Free energy of a mixed-spin Heisenberg cluster of six sites

Quantum spins a, c, d, e, f of size 1 and b of size 3/2 have H = ΣJ S·S′ = a·b + a·c + a·f + b·c + b·d + b·e + b·f + d·e + e·f. With ħ and Boltzmann's constant 1, bound F = −T ln Z at T = 2.

Bounds are rounded outwards (lower ones down, upper ones up), and the gaps between them come from the printed numbers.

There are 3⁵ × 4 = 972 states. With X = S(S + 1) = 2 and 15/4, the means mₙ of Hⁿ over them are m₁ = 0, m₂ = ΣJ²XX′/3 = (5×2×(15/4) + 4×2²)/3 = 107/6 and, with four triangles, abc, abf, bde and bef, m₃ = (2/3)ΣΠ(JX) − ΣJ³XX′/6 = (2/3)(4×15) − (107/2)/6 = 373/12. Exact integer traces give the next ones as 20909/24, 590215/144, 19325027/288, 286688899/576.

Adding angular momenta, (a·b + a·c + b·c) ≥ −7/2, f·(a + b + e) ≥ −9/2 and (b·d + b·e + d·e) ≥ −7/2, so H ≥ −23/2. Parallel spins give the ceiling 23/2.

Z/972 is the mean over the spectrum of φ(x) = exp(−(1/2)x), whose derivatives alternate in sign. A Gauss, Radau or Lobatto rule replaces the spectrum by a few weighted nodes with the same first K moments. It fixes none, one or both of those two ends as nodes, and the others are the roots of an orthogonal polynomial. By Hermite's remainder it overestimates Z if it has a node at −23/2, and otherwise underestimates it.
K = 2: Radau gives (214/1801) φ(−23/2) + 0.8812 φ(107/69) ≈ 37.33 + 0.41, so F ≥ −21.021.
   Radau gives 0.8812 φ(−107/69) + (214/1801) φ(23/2) ≈ 1.913 + 0.0004, so F ≤ −15.056.
K = 3: Lobatto gives 0.05696 φ(−23/2) + 0.8656 φ(−0.2717) + 0.07741 φ(23/2) ≈ 17.90 + 0.99 + 0.0002, so F ≥ −19.636.
   Gauss, from the roots of 642x² − 1119x − 11449, gives 0.6011 φ(−3.440) + 0.3989 φ(5.183) ≈ 3.357 + 0.030, so F ≤ −16.198.
K = 4: Radau, from the roots of 12332x² − 51007x − 174155, gives 0.022398 φ(−23/2) + 0.69444 φ(−2.2213) + 0.2832 φ(6.357) ≈ 7.037 + 2.109 + 0.012, so F ≥ −18.188.
   Radau, from the roots of 121174x² + 201969x − 1520217, gives 0.43097 φ(−4.472) + 0.53095 φ(2.805) + 0.038075 φ(23/2) ≈ 4.032 + 0.131 + 0.0001, so F ≤ −16.611.
K = 5: Lobatto, from the roots of x² − 0.28137x − 13.075, gives 0.01018 φ(−23/2) + 0.5304 φ(−3.478) + 0.4291 φ(3.759) + 0.03030 φ(23/2) ≈ 3.198 + 3.019 + 0.066 + 0.0001, so F ≥ −17.435.
   Gauss, from the roots of x³ − 4.060x² − 41.78x + 41.32, gives 0.3000 φ(−5.298) + 0.5745 φ(0.9248) + 0.1255 φ(8.433) ≈ 4.242 + 0.362 + 0.002, so F ≤ −16.813.
K = 6: Radau, from the roots of x³ − 6.752x² − 30.64x + 79.34, gives 0.005041 φ(−23/2) + 0.4014 φ(−4.380) + 0.5041 φ(1.979) + 0.08942 φ(9.153) ≈ 1.584 + 3.587 + 0.187 + 0.001, so F ≥ −17.117.
   Radau, from the roots of x³ + 1.267866x² − 32.89637x − 25.52266, gives 0.197449 φ(−6.02485) + 0.53644 φ(−0.7669) + 0.24418 φ(5.524) + 0.021928 φ(23/2) ≈ 4.015 + 0.787 + 0.015 + 7×10⁻⁵, so F ≤ −16.903.

Twenty traces took 0.3 s. Gaps are relative to −T ln 972 − F, which is 3.19 at the last row's midpoint, and some odd K are skipped.
K | F ≥ | F ≤ | gap
6 | −17.117 | −16.903 | 6.7%
7 | −16.988 | −16.930 | 1.8%
8 | −16.959 | −16.942 | 0.53%
9 | −16.9481 | −16.9445 | 0.11%
10 | −16.94628 | −16.94540 | 0.028%
12 | −16.945609 | −16.945577 | 0.0010%
14 | −16.94558464 | −16.94558376 | 2.8×10⁻⁵%
For the lower bound at K = 6, the bond-by-bond floor −41/2 gives −18.130, and the floor −8.91 from a certified diagonalization gives −17.017.

The susceptibility has χT = tr M²e^(−H/T)/Z, with M = ΣSᶻ. The same rules bound that trace, on the spectrum weighted by M², and it is divided by the opposite bound on Z. The mean of M² over all states is ΣX/3 = 55/12, that of M²H is (2/9)ΣJXX′ = 107/9, and higher powers of H give 8593/72, 345413/432, 795125/96, 1171486261/15552. With K = 12:
T | F ≥ | F ≤ | χT ≥ | χT ≤
8 | −56.065 | −56.064 | 3.374 | 3.375
4 | −29.407 | −29.406 | 2.614 | 2.615
2 | −16.946 | −16.945 | 1.824 | 1.825
1 | −11.67 | −11.65 | 1.18 | 1.23
1/2 | −10.35 | −9.67 | 0.17 | 5.04